Extended Bose–Hubbard model on the rhombic chain at filling 1

Each site of the infinite rhombic chain (each hub A is linked to the next through two B sites in parallel) holds any number of bosons, n = b†b. An A site (1/3 of all) has 4 neighbours, and a B site has 2 neighbours.
H = −Σ_⟨ij⟩ K_ij + 6 Σ_⟨ij⟩ n_i n_j + Σ u_i, with K_ij = b_i†b_j + h.c. and u = 6n(n − 1).
Bound e, the lowest energy per site at mean density ⟨n⟩ = 1.

Bounds and percentage ranges are rounded outwards (lower ends down, upper ends up). Gaps and other percentages come from the printed numbers.

Anderson's bound writes H as a sum of overlapping cluster Hamiltonians h, each at least its lowest level. A chemical potential handles the density: replacing u by v = u − 11.26n shifts e by −11.26. Each h conserves N = Σ n, so small N can be diagonalized (levels at or near the minimum are rounded down, to certified floors). For the tail of large N, h is bounded by a sum of one-site floors, since ±K_ij ≤ n_i + n_j, and n_i n_j ≥ 0.
A bond, from A to B, has h = −K₁₂ + 6n₁n₂ + ¼v₁ + ½v₂. On |0, 2⟩, |1, 1⟩, |2, 0⟩ it is [−5.26, −√2, 0; −√2, −2.445, −√2; 0, −√2, −2.63]. For N = 0…5 the lowest levels are 0, −5.9491, −5.9493, −0.534, 6.094, 15.382. For whole n the floor is 1.5n² − 5.315n ≥ 5n − 17.445 on A and 3n² − 9.63n ≥ 5n − 17.26 on B, so h ≥ 5N − 34.705, which is at least −4.705 from N = 6 on. So e ≥ 11.26 + 4/3 × (−5.9493) ≥ 3.327.

For the star of bonds around an A site, let h be u − 12.12n at the centre, plus the mean of 2u − 24.24n − 4K + 24n n_centre over its 4 neighbours. For N = 0…8 the lowest levels are 0, −12.721, −16.029, −19.287, −24.611, −25.1346, −25.133, −24.978, −24.763, and none is below −19.119 from there to N = 14. For whole n the floor is 6n² − 22.12n ≥ 9n − 39.36 on the centre and 3n² − 10.06n ≥ 9n − 30.18 on each of 4 tips, so h ≥ 9N − 160.08, which is at least −25.08 from N = 15 on. The stars add up to H with u replaced by u − 12.12n, so e ≥ 12.12 + 1/3 × (−25.1346) ≥ 3.741.

Trial states bound e from above. The best Gutzwiller product of one-site states that was found has probabilities P(0), P(1), … ≈ 0.984, 0.016, <0.001, … with |⟨b⟩| = 0.13 on A, and <0.001, 0.508, 0.491, 0.001, <0.001, … with |⟨b⟩| = 0.75 on B. From its unrounded amplitudes, on-site energy 3.9438, neighbours' interaction 0.1882 and hopping −0.2499 give e ≤ 3.883. Products of clusters of 2 and 1 sites, holding 1/4 of the bonds, give 3.860. Matrix-product states of bond dimension 2, 4, 8 and 12 give 3.796, 3.776, 3.772 and 3.771.

In the table, a cluster's bonds first have equal weights within a class, each with its share of its ends. Then each u, n, K_ij and n_i n_j gets its own weight. The chemical potential is optimized for every entry. Sectors up to the listed N (lower for a row's smaller clusters) are certified one by one, on symmetric states, which hold the lowest level by Perron–Frobenius. A double star is a bond and every bond that touches it. 'With all neighbours' adds every adjacent site, and all bonds among them. Gaps from the reweighted bounds to 3.771 are relative to T = 0.467, the size of the hopping energy in the matrix-product state.
clusters | sites | N ≤ | states in the largest sector | e ≥ (equal) | e ≥ (reweighted) | gap | seconds
bonds | 2 | 24 | 25 | 3.327 | 3.327 | 95% | 0.07
4-rings | 4 | 12 | 140 | 3.574 | 3.574 | 42% | 0.09
stars | 5, 3 | 15 | 295 | 3.574 | 3.742 | 6.2% | 0.3
double stars | 6 | 18 | 7786 | 3.677 | 3.742 | 6.2% | 2
bonds with all neighbours | 6 | 18 | 10516 | 3.700 | 3.743 | 6.0% | 2

Once averaged over the lattice's symmetries, a state has the same ⟨n⟩, ⟨u⟩ and ⟨K⟩ throughout each class, and reweighting exploits that. The optimum of the equally weighted bonds with all neighbours has these uncertified averages:
part | averages | its best share of the class's u or K
α: 1 A site of degree 4 | ⟨n⟩ = 0.04, ⟨u⟩ = 0.01 | 0.93
β: 2 B sites of degree 2 | ⟨n⟩ = 1.48, ⟨u⟩ = 5.81 | 0.65
γ: 2 B sites of degree 1 | ⟨n⟩ = 1.46, ⟨u⟩ = 5.52 | 0.35
δ: 1 A site of degree 2 | ⟨n⟩ = 0.08, ⟨u⟩ = 0.02 | 0.07
2 bonds α–β | ⟨K⟩ = 0.36 | 0.56
2 bonds α–γ | ⟨K⟩ = 0.38 | 0.37
2 bonds β–δ | ⟨K⟩ = 0.59 | 0.07
After reweighting, ⟨u⟩ = 0.002 to 0.01 on A sites, ⟨u⟩ = 5.76 to 5.77 on B sites and ⟨K⟩ = 0.39 on bonds. Leaving the weights of n, of u or of the bonds unoptimized gives 3.733, 3.742 or 3.710. With all weights free, also making equivalent sites agree on every P(n) up to n = 4 adds nothing visible. Thus 3.743 ≤ e ≤ 3.771, and the Gutzwiller bound is too high by 23% to 30% of T.

With the hopping scaled by s, using reweighted stars:
s | e ≥ | Gutzwiller e ≤ | its largest |⟨b⟩|
1/4 | 3.984 | 3.994 | 0.71
1/2 | 3.936 | 3.972 | 0.72
3/4 | 3.856 | 3.936 | 0.73
5/4 | 3.591 | 3.810 | 0.77
3/2 | 3.404 | 3.715 | 0.79
2 | 2.912 | 3.444 | 0.85
As e is concave in s, the true hopping energy at s = 1 is at least (3.591 − 3.771)/0.25 = −0.72 and at most (3.771 − 3.856)/0.25 = −0.34.